Bottom of the lowest band, from local energies, in a body-centred cubic lattice with space group I4₁32

A particle in the infinite continuum has H = −∇² + V, where

V = −1.5 C₁ − 1.5 C₂
C₁ = sin(x + y) + sin(x − y) + cyclic
C₂ = cos(2x + 2y) + cos(2x − 2y) + cyclic

Lengths are in units of a/2π and energies of (2πħ/a)²/2m, for a cube of side a. Reciprocal vectors G = (h, j, l) have integer entries with h + j + l even, and |G|² = h² + j² + l². Bound the least energy E₀, which is measured from V's mean. “+ cyclic” adds the two images, under x → y → z → x, of all the terms before it in its sum.

Bounds are rounded outwards (lower ones down, upper ones up). Percentages come from the printed numbers.

Term by term V ≥ −(1.5×6 + 1.5×6) = −18, and subdividing the cell proves V ≥ v = −9.57. To improve on E₀ ≥ −9.57, write H = (∇ + ∇S)†·(∇ + ∇S) + ε, with S real and periodic. Here ε = V + ∇²S − |∇S|² is the local energy of exp(−S). The first term is nonnegative and annihilates exp(−S), so min ε ≤ E₀ ≤ max ε (Barta).

Build S from C₁ and C₂. Each symmetrized wave C below has −∇²C = tC, so its coefficient in ∇Cᵢ·∇Cⱼ is that in CᵢCⱼ times (tᵢ + tⱼ − t)/2.

wave | t | size at most
C₁ | 2 | 6
C₂ | 8 | 6
C₃ = sin 2x cos y sin z + cyclic | 6 | 3
C₄ = sin 3x cos y − cos 3x sin z + cyclic | 10 | 6
C₅ = cos 3x cos 2y sin z + sin 3x cos y cos 2z + cyclic | 14 | 6
C₆ = cos 4x + cos 4y + cos 4z | 16 | 3
C₇ = sin(3x + 3y) + sin(3x − 3y) + cyclic | 18 | 6
C₈ = cos 4x cos 2y cos 2z + cyclic | 24 | 3
C₉ = cos(4x + 4y) + cos(4x − 4y) + cyclic | 32 | 6

C₁² = 3 + 4 C₃ − (1/2) C₂, so |∇C₁|² = 6 − 4 C₃ + C₂
C₁C₂ = −(1/2) C₁ + C₄ + 2 C₅ + (1/2) C₇, so ∇C₁·∇C₂ = −2 C₁ − 4 C₅ − 2 C₇
C₂² = 3 + 2 C₂ + 2 C₆ + 4 C₈ + (1/2) C₉, so |∇C₂|² = 24 + 8 C₂ − 16 C₈ − 4 C₉

For S = s₁C₁ + s₂C₂, ε has mean −6 s₁² − 24 s₂², and its terms include C₁ times −1.5 − 2 s₁ + 4 s₁s₂ and C₂ times −1.5 − 8 s₂ − s₁² − 8 s₂².

The coefficients −0.75 and −0.1875 would make ∇²S cancel V. Tuned for a term-by-term estimate, S = −0.1 C₁ − 0.15 C₂ gives
ε = −0.6 − 1.24 C₁ − 0.49 C₂ + 0.04 C₃ + 0.12 C₅ + 0.06 C₇ + 0.36 C₈ + 0.09 C₉.
The waves add up to at most 13.200 in size, so E₀ ≥ −13.80, which is no better than v.

Tuned for the true minimum, S = −0.28 C₁ − 0.16 C₂ gives
ε = −1.0848 − 0.7608 C₁ − 0.5032 C₂ + 0.3136 C₃ + 0.3584 C₅ + 0.1792 C₇ + 0.4096 C₈ + 0.1024 C₉.
Subdivision proves −3.19 ≤ ε ≤ 3.1 everywhere.

Since min ε is concave in S, it can be maximized numerically, and then proved by subdivision. The listed waves join S in order of their terms' sizes in the last ε above. The shortfall is measured from the upper end of −2.385 ≤ E₀ ≤ −2.384, which Ritz's method and a Schur complement give in 606 fully symmetric functions (the ground state is positive, so it has that symmetry).

waves in S | rounded coefficients of C₁, C₂ | E₀ ≥ | relative shortfall | time
C₁ and C₂ | −0.29, −0.16 | −3.160 | 33% | 2.1 s
+ C₅, C₈ | −0.31, −0.17 | −3.000 | 26% | 0.5 s
+ C₃, C₇, C₉ | −0.36, −0.20 | −2.582 | 8.3% | 0.6 s
+ C₄, C₆ | −0.36, −0.20 | −2.582 | 8.3% (no gain) | 0.6 s

Add one wave to C₁ and C₂ and optimize again, for six of the seven others. C₇ with a rounded coefficient of 0.0045 gives E₀ ≥ −3.094 (removing 8.5% of the shortfall), C₈ with 0.0081 gives −3.064 (12%) and C₉ with 0.0017 gives −3.086 (9.5%). C₃, C₄ and C₅ each remove little or nothing.

Second-order perturbation theory gives −1.5²×3/2 − 1.5²×3/8 ≈ −4.219, which is provably too low, by about 77% of |E₀|.